Lower bounds from smaller clusters, for charges (−1, +2, +2, −2, −1) of masses (5, 3, 3, 3, 1)

Five point charges move in continuous three-dimensional space, with H = Σ pᵢ²/2mᵢ + Σᵢ<ⱼ qᵢqⱼ/rᵢⱼ and ħ = 1. Particles 1 to 5 have charges −1, +2, +2, −2, −1 and masses 5, 3, 3, 3, 1. E is the bottom of the spectrum, at zero total momentum, with identical particles symmetric in space. Labels such as 12 name groups of particles. Bound E by splitting H.

Bounds are rounded outwards (lower ones down, upper ones up). Gaps, and percentages of them, come from the printed numbers.

If H is split into pieces, E is at least the sum of their ground energies. An attraction −g/r with kinetic energy νk²/2, where the momentum k is conjugate to the separation, has the ground energy −g²/(2ν). An isolated pair has ν = 1/mᵢ + 1/mⱼ:
attracting pairs | g | ν | energy alone
12, 13 | 2 | 8/15 | −3.75
24, 34 | 4 | 2/3 | −12
25, 35 | 2 | 4/3 | −1.5

Drop the repulsions (14, 15, 23, 45) and divide each particle's kinetic energy equally among its attractions. Rounded down, the pairs get ν₁₂ = ν₁₃ = 0.2111; ν₂₄ = ν₃₄ = 5/18; ν₂₅ = ν₃₅ = 11/18, so E ≥ −½[2 × 4/0.2111 + 2 × 16/(5/18) + 2 × 4/(11/18)] ≥ −83.094. Better, particle 1 gives 0.5 to 12 and 0.5 to 13; 2 gives 0.3 to 12 and 0.7 to 24; 3 gives 0.3 to 13 and 0.7 to 34; 4 gives 0.5 to 24 and 0.5 to 34; 5 gives 0.5 to 25 and 0.5 to 35. Then ν₁₂ = ν₁₃ = 0.2; ν₂₄ = ν₃₄ = 0.4; ν₂₅ = ν₃₅ = 0.5, and E ≥ −½[2 × 4/0.2 + 2 × 16/0.4 + 2 × 4/0.5] = −68.000.

At zero total momentum p₁ can be eliminated, and any combination Σcₙpₙ with cⱼ − cᵢ = 1 (and c₁ = 0) is conjugate to the separation of i and j. A semidefinite program picks
k₁₂ = p₂ + 0.481p₃ + 0.622p₄ + 0.551p₅, ν₁₂ = 0.309
k₁₃ = 0.481p₂ + p₃ + 0.622p₄ + 0.551p₅, ν₁₃ = 0.309
k₂₄ = −0.482p₂ + 0.18p₃ + 0.518p₄ + 0.009p₅, ν₂₄ = 0.547
k₂₅ = −0.107p₂ + 0.017p₃ − 0.015p₄ + 0.893p₅, ν₂₅ = 0.633
k₃₄ = 0.18p₂ − 0.482p₃ + 0.518p₄ + 0.009p₅, ν₃₄ = 0.547
k₃₅ = 0.017p₂ − 0.107p₃ − 0.015p₄ + 0.893p₅, ν₃₅ = 0.633
To three decimals, Σνk² is 0.533p₂² + 0.533p₃² + 0.533p₄² + 1.197p₅² + 0.4p₂·p₃ + 0.4p₂·p₄ + 0.4p₂·p₅ + 0.4p₃·p₄ + 0.4p₃·p₅ + 0.4p₄·p₅, and twice the kinetic energy is 0.533p₂² + 0.533p₃² + 0.533p₄² + 1.2p₅² + 0.4p₂·p₃ + 0.4p₂·p₄ + 0.4p₂·p₅ + 0.4p₃·p₄ + 0.4p₃·p₅ + 0.4p₄·p₅. Unrounded, the latter minus the former is positive semidefinite. So E ≥ −½[2 × 4/0.309 + 2 × 16/0.547 + 2 × 4/0.633] ≥ −48.515.

A triple can also keep part of a repulsion. Each takes a positive part of the kinetic form, which fixes its three ν (rounded here, with their shares of the isolated values; the rest of each is spent in triples that lack that pair). Its energy is at least inf (hφ)/φ for its Hamiltonian h and any φ > 0 (Barta). Here log φ is a polynomial of 255 terms in compactified distances, and Bernstein expansions verify the infimum. With optimized shares:
123: potential −0.78/r₁₂ − 0.78/r₁₃ + 0.96/r₂₃, with ν₁₂ = 0.1794 (34%), ν₁₃ = 0.1794 (34%), ν₂₃ < 0.0001. Its pair 12 alone would have −1.696, and the triple is above −1.7085.
124 (and likewise 134): potential −0.92/r₁₂ − 0.8/r₂₄ + 1/r₁₄, with ν₁₂ = 0.1899 (36%), ν₂₄ = 0.1480 (22%), ν₁₄ = 0.0109 (2.0%). Its pair 12 alone would have −2.229, and the triple is above −2.2406.
125 (and likewise 135): potential −0.3/r₁₂ − 0.64/r₂₅ + 0.5/r₁₅, with ν₁₂ = 0.06738 (13%), ν₂₅ = 0.27002 (20%), ν₁₅ = 0.11598 (9.7%). Its pair 25 alone would have −0.7585, and the triple is above −0.7633.
245 (and likewise 345): potential −0.52/r₂₄ − 1.36/r₂₅ + 1/r₄₅, with ν₂₄ = 0.09467 (14%), ν₂₅ = 0.55302 (41%), ν₄₅ = 0.26985 (20%). Its pair 25 alone would have −1.672, and the triple is above −1.6917.
234: potential −2.68/r₂₄ − 2.68/r₃₄ + 3.04/r₂₃, with ν₂₄ = 0.4075 (61%), ν₃₄ = 0.4075 (61%), ν₂₃ = 0.0975 (15%). Its pair 24 alone would have −8.813, and the triple is above −8.8953.
No attraction goes to 235. So E ≥ −1.7085 − 2 × 2.2406 − 2 × 0.7633 − 2 × 1.6917 − 8.8953 ≥ −19.995.

From above, 300 correlated Gaussians give E ≤ −17.029, in ball arithmetic. Relative to that energy:
pieces | E ≥ | gap | seconds
pairs, equal shares | −83.094 | 388% | –
pairs, tuned shares | −68.000 | 299% | –
pairs, mixed momenta | −48.515 | 185% | 0.03
triples | −19.995 | 17% | 96
Thus −19.995 ≤ E ≤ −17.029, from the row for triples. Triples close 91% of the gap that pairs leave.

The rest is uncertified. The triples' own trial energies add up to −19.829, so up to about 5.6% of their gap comes from bounding them, and the rest from the splitting. With the repulsions dropped, the best triples would give about −47.2. In the Gaussian state the repulsion is 4.74 (14), 0.893 (15), 9.00 (23) and 1.80 (45), or 52% of the pairs' gap of 31.486. Each triple's mean in that state exceeds its bound. The last column is the loss, relative to |E|, of the best splitting without that triple and its copies.
triple | mean | excess, over all copies | loss without it
123 | −1.1958 | 0.5127 | 5.6%
124 (×2) | −1.7859 | 0.9094 | 31%
125 (×2) | −0.5589 | 0.4088 | 5.4%
245 (×2) | −1.3905 | 0.6024 | 14%
234 | −8.3629 | 0.5324 | 50%

The relaxations' optimal ⟨1/r⟩, beside the Gaussian state's:
pairs | coupling | pairs' optimum | triples' optimum | Gaussians
12, 13 | −2 | 6.47 | 3.1 | 3.02
14 | +2 | dropped | 1.6 | 2.37
15 | +1 | dropped | 0.71 | 0.893
23 | +4 | dropped | 1.4 | 2.25
24, 34 | −4 | 7.31 | 4.1 | 4.33
25, 35 | −2 | 3.16 | 1.5 | 0.943
45 | +2 | dropped | 0.82 | 0.899